The ground-state spin of spins 1 and 5/2 on a polyhedron of 10 triangles and 2 quadrilaterals

Sites 1, 2, 4, 9 have spin s = 1; sites 3, 5, 6, 7, 8 have spin s = 5/2. H = Σ J Sᵢ·Sⱼ over 19 bonds:
J = 2 on 1–2
J = 1 on the path 2–3–…–9, 1–7, 1–8, 2–5, 3–5, 3–6, 3–8, 4–6, 5–7, 6–8, 6–9, 7–9
Without diagonalizing, which total spin from 1/2 to 33/2 has the least energy E(S)? M is the total Sᶻ.

Bounds are rounded outwards (lower ones down, upper ones up). Differences and the percentage come from the printed bounds.

Lieb–Mattis fails on the loop 1–7–8–1, with its 3 antiferromagnetic bonds. A best collinear state turns 2, 3, 6, 7 down and frustrates 1–8, 2–3, 3–6, 4–5, 6–7, 8–9, for an energy −77 + 2×22.5 = −32 and |M| = 1/2.

S(A) sums the spins on the sites A, and a ⊗ b → c gives the sizes of two spins and of their sum. In a coupled state Sᵢ acts as gᵢS(A) (projection theorem), with g = 1 at first. Joining A to B adds the energy K times the product S(A)·S(B), where K = Σ J gᵢgⱼ over the bonds between them:
  Align S(3,7) to 5: g = 1/2.
  Align S(4,9) to 2: g = 1/2.
  Align S(5,8) to 5: g = 1/2.
  S₁ with S₂, 1 ⊗ 1 → 0: product (0 − 2 − 2)/2 = −2, K = 2, energy −4.
  S(3,7) with S(5,8), 5 ⊗ 5 → 1: product (2 − 30 − 30)/2 = −29, K = 4×1×(1/2)×(1/2) = 1, energy −29; g scales by 1/2 and 1/2.
  S(3,5,7,8) with S(4,9), 1 ⊗ 2 → 3: product (12 − 2 − 6)/2 = 2, K = 4×1×(1/4)×(1/2) = 0.5, energy 1; g scales by (2 + 2)/12 = 1/3 and 2/3.
  S(3,4,5,7,8,9) with S₆, 3 ⊗ 5/2 → 1/2: product (0.75 − 12 − 8.75)/2 = −10, K = 4×1×(1/12) + 2×1×(1/3) = 1, energy −10.
So min E ≤ −4 − 29 + 1 − 10 = −42, with S = 1/2 carried by S(3…9). A matrix-product state certifies E(1/2) ≤ −43.613. Any sector with a lower bound above that is out.

Split H − 6M into solvable pieces, whose minima add up to a lower bound. M′ is a piece's own M:
  0.5 S(3,4,5,6)² − 3M′ is least at spin 5/2: 0.5×8.75 − 3×(5/2) = −3.125; likewise S(6,7,8,9)²
  S(1,3)·S(2,8) − 3M′ is least at 7/2 ⊗ 7/2 → 2: −12.75 − 3×2 = −18.75; likewise S(1,5)·S(2,7)
Bonds in several pieces get their full J: 2×1 = 2 on 1–2 (and bonds equivalent by symmetry). The pieces' fields total 2×3 = 6 on 1, 2, 3, 5, 6, 7, 8; 3 on 4, 9. The field missing on single spins costs at most 2×3×1 = 6. Subtract the squares' s(s+1) terms, 28.25. The sum is −2×3.125 − 2×18.75 − 6 − 28.25 = −78, so at M = S, E(S) ≥ −78 + 6S. That reaches −43.613 at S ≈ 5.73, and excludes S ≥ 13/2.

A moment bound minimizes ⟨H⟩ requiring only ⟨O†O⟩ ≥ 0 for spin polynomials O of a given degree (at degree 3, scalars and vectors on connected sites), and that S² acts as S(S+1) in the moments used. Optimality adds two facts about a sector's lowest state: ⟨[H, Sᵢ·Sⱼ×Sₖ]⟩ = 0, and ⟨[O, [H, O]]⟩ ≥ 0 for O = Σ c Sᵢ·Sⱼ. Certified bounds on E(S) (costs are for S = 1/2), with a dash where one wasn't run:
S | multiplets | degree 1 (14 moments, <0.1 s) ≥ | degree 2 (216, <0.1 s) ≥ | + optimality (216, 0.2 s) ≥ | + degree 3 (1583, 4 s) ≥ | trial ≤
1/2 | 3007 | −52.914 | −44.583 | −44.371 | −43.806 | −43.613
3/2 | 5588 | −52.270 | −43.826 | −43.632 | −43.085 | −42.914
5/2 | 7407 | −50.814 | −42.172 | – | – | –
7/2 | 8288 | −48.535 | −39.621 | – | – | –
9/2 | 8245 | −45.411 | −36.167 | – | – | –
11/2 | 7452 | −41.427 | – | – | – | –
The spins not listed are already excluded.

Degree 1 removes S = 11/2; degree 2 removes S = 5/2, 7/2 and 9/2; optimality removes none; degree 3 removes S = 3/2. E(1/2) is enclosed to 0.193 (0.44% of 43.613). So the ground state has S = 1/2, as the collinear state suggests. The lowest level of another spin lies between −43.085 + 43.613 = 0.528 and −42.914 + 43.806 = 0.892 higher.

Uncertified, symmetrized ⟨Sᵢ·Sⱼ⟩ at S = 1/2 in the last relaxation (trial state in brackets), for one bond of each symmetry class: −1.63 (−1.70) on 1–2, −0.95 (−0.85) on 1–7, −0.27 (−0.19) on 3–4, −5.52 (−5.78) on 3–5, −1.28 (−1.13) on 3–6, −7.06 (−7.13) on 3–8, −2.70 (−2.85) on 4–6.